At which order in the interaction does each density-matrix bound fail? HMgNH₂, (6e, 7o)

The model geometry is planar C2v, with these bond lengths in Å: Mg–N 1.89; N–H1, N–H2 1.01; Mg–H3 1.72. Angles: N–Mg–H3 180°, H1–N–Mg 126°. H is the Coulomb Hamiltonian of 6 electrons in the 7 active orbitals of a ¹A₁ CASSCF/cc-pVDZ solution, with 8 inner orbitals (6 a₁, 1 b₁, 1 b₂) kept full. The orbitals listed are the canonical Hartree–Fock orbitals of this H. This finite model is defined by its integrals in double precision, and its lower bounds say nothing about the continuum.

Orbitals (C2v labels; main atomic weights; outer means beyond the valence shells):
1 (a₁): σ(N–H); N 2p 50%, H1/H2 1s 36%
2 (b₂): σ(N–H); N 2p 60%, H1/H2 1s 40%
3 (b₁): N 2pπ
4 (a₁): σ*(N–H); H1/H2 1s 55%, N 2p 20%
5 (b₁): partly outer N p
6 (b₂): σ*(N–H); H1/H2 1s 53%, N 2p 38%
7 (b₂): outer

The determinant Φ with occupations |2220000⟩ lies at −255.7976 hartree. E is H's lowest singlet eigenvalue, in millihartree (mEh) from there, and −E will be called the correlation energy. Now let F be Φ's Fock operator and H(λ) = F + λ(H − F), with integrals again in double precision. E(λ) is its lowest singlet eigenvalue minus ⟨Φ|H(λ)|Φ⟩. How do the lower bounds on E(λ)/λ² depend on λ?

Energy bounds are rounded outwards (lower ones down, upper ones up). The gaps and percentages that follow come from the printed numbers.

⟨H⟩ is linear in the one- and two-electron density matrices (the moments), so its minimum under conditions that every state obeys is a lower bound, here certified in interval arithmetic. The minimizing moments are called the optimum. With annihilators a, occupations n = a†a and their total N, ⟨B†B⟩ ≥ 0 for any linear combination B of monomials aa (D), a†a† (Q) or a†a (G). For aaa (T1) or a†aa (T2), the three-electron terms cancel in ⟨B†B + BB†⟩ ≥ 0. The moments are spin-invariant, and obey the sum rules ⟨X(N − 6)⟩ = ⟨XS_z⟩ = 0 for X = 1 or a†a.

The orbital energies are −735, −589, −349, 763, 776, 786, 852 mEh. As λ → 0, E/λ² tends to the MP2 energy. In it, moving electrons i,j → a,b gives −c(x² + y² − xy)/Δ, with the repulsion integrals x = (i,a|j,b) and y = (i,b|j,a), the rise Δ in orbital energies, and c = 1, 2 or 4 orderings of the indices. The largest terms are:
1,3 → 4,5: (1,4|3,5) = −99 and (1,5|3,4) = −21, so −4×(99² + 21² − 99×21)/2623 = −12.4
3,3 → 5,5: (3,5|3,5) = 138, so −138²/2250 = −8.5
1,2 → 4,6: (1,4|2,6) = −87 and (1,6|2,4) = −52, so −4×(87² + 52² − 87×52)/2873 = −8.0
2,3 → 5,7: (2,5|3,7) = 9 and (2,7|3,5) = 75, so −4×(9² + 75² − 9×75)/2566 = −7.8
1,1 → 4,4: (1,4|1,4) = 152, so −152²/2996 = −7.7
1,2 → 4,7: (1,4|2,7) = −73 and (1,7|2,4) = −5, so −4×(73² + 5² − 73×5)/2939 = −6.8
2,3 → 5,6: (2,5|3,6) = 9 and (2,6|3,5) = 65, so −4×(9² + 65² − 9×65)/2500 = −6.0
From unrounded integrals, all terms add up to −70.18 (uncertified).

Bounds on E/λ², from above by the numerically exact full-CI state Ψ, with each gap as a share of that correlation energy. Pauli caps each spin orbital at one electron, and – was not solved.
λ | weight of Φ | upper | D+Pauli | DQ | DG | DQG | DQG+T1 | DQG+T1+T2
1/32 | 0.99997 | −70.406 | −14693 (20769%) | −312 (343%) | −75.86 (7.7%) | −73.28 (4.1%) | −71.126 (1.0%) | –
1/16 | 0.99990 | −70.641 | −7522 (10548%) | −314 (345%) | −76.16 (7.8%) | −73.56 (4.1%) | −71.365 (1.0%) | –
1/8 | 0.9996 | −71.1256 | −3942 (5442%) | −319 (349%) | −76.79 (8.0%) | −74.13 (4.2%) | −71.861 (1.0%) | −71.1263 (0.00098%)
1/4 | 0.9983 | −72.1493 | −2165 (2901%) | −330 (357%) | −78.14 (8.3%) | −75.39 (4.5%) | −72.932 (1.1%) | −72.1530 (0.0051%)
1/2 | 0.9926 | −74.4633 | −1305 (1653%) | −353 (374%) | −81.27 (9.1%) | −78.38 (5.3%) | −75.437 (1.3%) | −74.4888 (0.034%)
1 | 0.965 | −80.6531 | −951 (1079%) | −409 (407%) | −89.84 (11%) | −86.97 (7.8%) | −82.523 (2.3%) | −80.8473 (0.24%)
2 | 0.675 | −112.22 | −908 (709%) | −600 (435%) | −129.87 (16%) | −127.43 (14%) | −118.99 (6.0%) | −114.36 (1.9%)
−1/2 | 0.9940 | −66.9411 | −1981 (2859%) | −275 (311%) | −71.68 (7.1%) | −69.54 (3.9%) | −67.827 (1.3%) | −66.9559 (0.022%)
−1 | 0.978 | −64.3414 | −1171 (1720%) | −249.0 (287%) | −68.98 (7.2%) | −67.24 (4.5%) | −65.750 (2.2%) | −64.4326 (0.14%)
seconds at λ = 1 | – | – | 0.05 | 0.07 | 0.1 | 0.2 | 0.3 | 1.2

If a gap in E goes as λᵖ, then doubling λ multiplies the gap in E/λ² by 2ᵖ⁻².
conditions | λ | p
D+Pauli | 1/32 to 1/16 | 2 + log₂(7451.359/14622.594) = 1.0
DQ | 1/32 to 1/16 | 2 + log₂(243.359/241.594) = 2.0
DG | 1/32 to 1/16 | 2 + log₂(5.519/5.454) = 2.0
DQG | 1/32 to 1/16 | 2 + log₂(2.919/2.874) = 2.0
DQG+T1 | 1/32 to 1/16 | 2 + log₂(0.724/0.720) = 2.0
DQG+T1+T2 | 1/4 to 1/2 | 2 + log₂(0.0255/0.0037) = 4.8
To judge by these couplings: D+Pauli fails already at first order; DQ, DG, DQG and DQG+T1 get the second-order (MP2) term wrong; DQG+T1+T2 has an error that falls much faster than λ².

An eigenvalue is the least value of a condition's mean square over B with coefficients of norm 1. These are uncertified, like the moments below (– if above −10⁻⁵).
λ | 1/8 | 1/4 | 1/2 | 1 | 2 | −1/2 | −1
G at the DQ optimum | −0.014 | −0.058 | −0.23 | −0.79 | −2.0 | −0.14 | −0.37
T1 at the DQG optimum | −0.00003 | −0.00011 | −0.00058 | −0.0037 | −0.035 | −0.00023 | −0.00075
T2 at the DQG optimum | −0.00005 | −0.00019 | −0.00090 | −0.0055 | −0.053 | −0.00045 | −0.0014

At λ = 1/4, the DQ optimum violates G, for example on orbitals 1 [σ(N–H)], 3 [N 2pπ], 4 [σ*(N–H)] and 5 [partly outer N p]. Take B₁ = a†₄↑a₁↑, B₂ = a†₅↓a₃↓ and B₃ = a†₃↑a₅↑.
rounded mean of | Ψ | DQ
B₁†B₁ = n₁↑(1−n₄↑) = n₁↑ − n₁↑n₄↑ | 0.9994 | 0.9973
B₂†B₂ = n₃↓(1−n₅↓) = n₃↓ − n₃↓n₅↓ | 0.9994 | 0.9971
B₃†B₃ = (1−n₃↑)n₅↑ = n₅↑ − n₃↑n₅↑ | 0.0006 | 0.0027
B₁†B₂ = a†₁↑a₄↑a†₅↓a₃↓ = −a†₁↑a†₅↓a₄↑a₃↓ | −0.0004 | 0.0000
B₁†B₃ = a†₁↑a₄↑a†₃↑a₅↑ = a†₁↑a†₃↑a₅↑a₄↑ | 0.0073 | 0.0517
B₂†B₃ = a†₃↓a₅↓a†₃↑a₅↑ = a†₃↑a†₃↓a₅↓a₅↑ | −0.0160 | −0.0560
For B = B₁ − B₂ − 13B₃, the last column gives ⟨B†B⟩ = 0.9973 + 0.9971 + 169×0.0027 − 2×0.0000 − 26×0.0517 − 26×0.0560 = −0.3495, against 1.4952 in Ψ.

At λ = 1/4, the DQG optimum violates T1, for example on orbitals 1 [σ(N–H)] and 4, 6 [σ*(N–H)]. Take B₁ = a₆↓a₆↑a₁↑ and B₂ = a₄↓a₄↑a₁↑ (braces are anticommutators).
rounded mean of | Ψ | DQG
{B₁†, B₁} = n₁↑n₆↑n₆↓ + (1−n₁↑)(1−n₆↑)(1−n₆↓) = 1 − n₁↑ − n₆↑ − n₆↓ + n₁↑n₆↑ + n₁↑n₆↓ + n₆↑n₆↓ | 0.000572 | 0.000565
{B₂†, B₂} = n₁↑n₄↑n₄↓ + (1−n₁↑)(1−n₄↑)(1−n₄↓) | 0.000091 | 0.000014
{B₁†, B₂} = [n₁↑ + (1−n₁↑)]a†₆↑a†₆↓a₄↓a₄↑ = a†₆↑a†₆↓a₄↓a₄↑ | 0.000146 | 0.000138
In the last column the cross term's size exceeds the Cauchy–Schwarz limit √(0.000565×0.000014) = 0.000089. For B = B₁ − 3B₂, ⟨B†B + BB†⟩ = 0.000565 + 9×0.000014 − 6×0.000138 = −0.000137, against 0.000515 in Ψ.

At λ = 1/4, the DQG optimum violates T2, for example on orbitals 1, 2 [σ(N–H)] and 4 [σ*(N–H)]. Take B₁ = a†₁↓a₄↑a₂↑ and B₂ = a†₂↓a₄↑a₁↑.
rounded mean of | Ψ | DQG
{B₁†, B₁} = (1−n₁↓)n₂↑n₄↑ + n₁↓(1−n₂↑)(1−n₄↑) = n₁↓ − n₁↓n₂↑ − n₁↓n₄↑ + n₂↑n₄↑ | 0.00058 | 0.00050
{B₂†, B₂} = n₁↑(1−n₂↓)n₄↑ + (1−n₁↑)n₂↓(1−n₄↑) | 0.00009 | 0.00000
{B₁†, B₂} = −[n₄↑ + (1−n₄↑)]a†₂↑a†₂↓a₁↓a₁↑ = −a†₂↑a†₂↓a₁↓a₁↑ | −0.00017 | −0.00015
In the last column B₂ has a mean square of about zero, which by Cauchy–Schwarz leaves no room for such a cross term. For B = B₁ + 3B₂, ⟨B†B + BB†⟩ = 0.00050 + 9×0.00000 − 6×0.00015 = −0.00040, against 0.00037 in Ψ.

At λ = 2, the DQ optimum violates G, for example on orbitals 1 [σ(N–H)], 3 [N 2pπ], 4 [σ*(N–H)] and 5 [partly outer N p]. Take B₁ = a†₁↑a₃↑ and B₂ = a†₄↓a₅↓.
rounded mean of | Ψ | DQ
B₁†B₁ = (1−n₁↑)n₃↑ = n₃↑ − n₁↑n₃↑ | 0.113 | −0.018
B₂†B₂ = (1−n₄↓)n₅↓ = n₅↓ − n₄↓n₅↓ | 0.095 | −0.024
B₁†B₂ = a†₃↑a₁↑a†₄↓a₅↓ = a†₃↑a†₄↓a₅↓a₁↑ | 0.063 | 0.471
The last column's −0.024 for B₂ is already impossible, and the cross term makes it worse. For B = B₁ − B₂, ⟨B†B⟩ = −0.018 − 0.024 − 2×0.471 = −0.984, against 0.082 in Ψ.

At λ = −1, the DG optimum violates Q, for example on orbitals 1 [σ(N–H)], 3 [N 2pπ] and 5 [partly outer N p]. Take B₁ = a†₅↑a†₅↓, B₂ = a†₃↑a†₃↓ and B₃ = a†₁↑a†₁↓.
rounded mean of | Ψ | DG
B₁†B₁ = (1−n₅↑)(1−n₅↓) = 1 − n₅↑ − n₅↓ + n₅↑n₅↓ | 0.9872 | 0.9874
B₂†B₂ = (1−n₃↑)(1−n₃↓) = 1 − n₃↑ − n₃↓ + n₃↑n₃↓ | 0.0031 | 0.0035
B₃†B₃ = (1−n₁↑)(1−n₁↓) = 1 − n₁↑ − n₁↓ + n₁↑n₁↓ | 0.0024 | 0.0024
B₁†B₂ = a₅↓a₅↑a†₃↑a†₃↓ = a†₃↑a†₃↓a₅↓a₅↑ | 0.0541 | 0.0601
B₁†B₃ = a₅↓a₅↑a†₁↑a†₁↓ = a†₁↑a†₁↓a₅↓a₅↑ | 0.0053 | 0.0228
B₂†B₃ = a₃↓a₃↑a†₁↑a†₁↓ = a†₁↑a†₁↓a₃↓a₃↑ | 0.0008 | −0.0004
For B = B₁ − 10B₂ − 6B₃, the last column gives ⟨B†B⟩ = 0.9874 + 100×0.0035 + 36×0.0024 − 20×0.0601 − 12×0.0228 − 120×0.0004 = −0.0998, against 0.3340 in Ψ.

The DQ gap is 36 times the DG gap with repulsion (λ = 1), and 40 times it with attraction (λ = −1).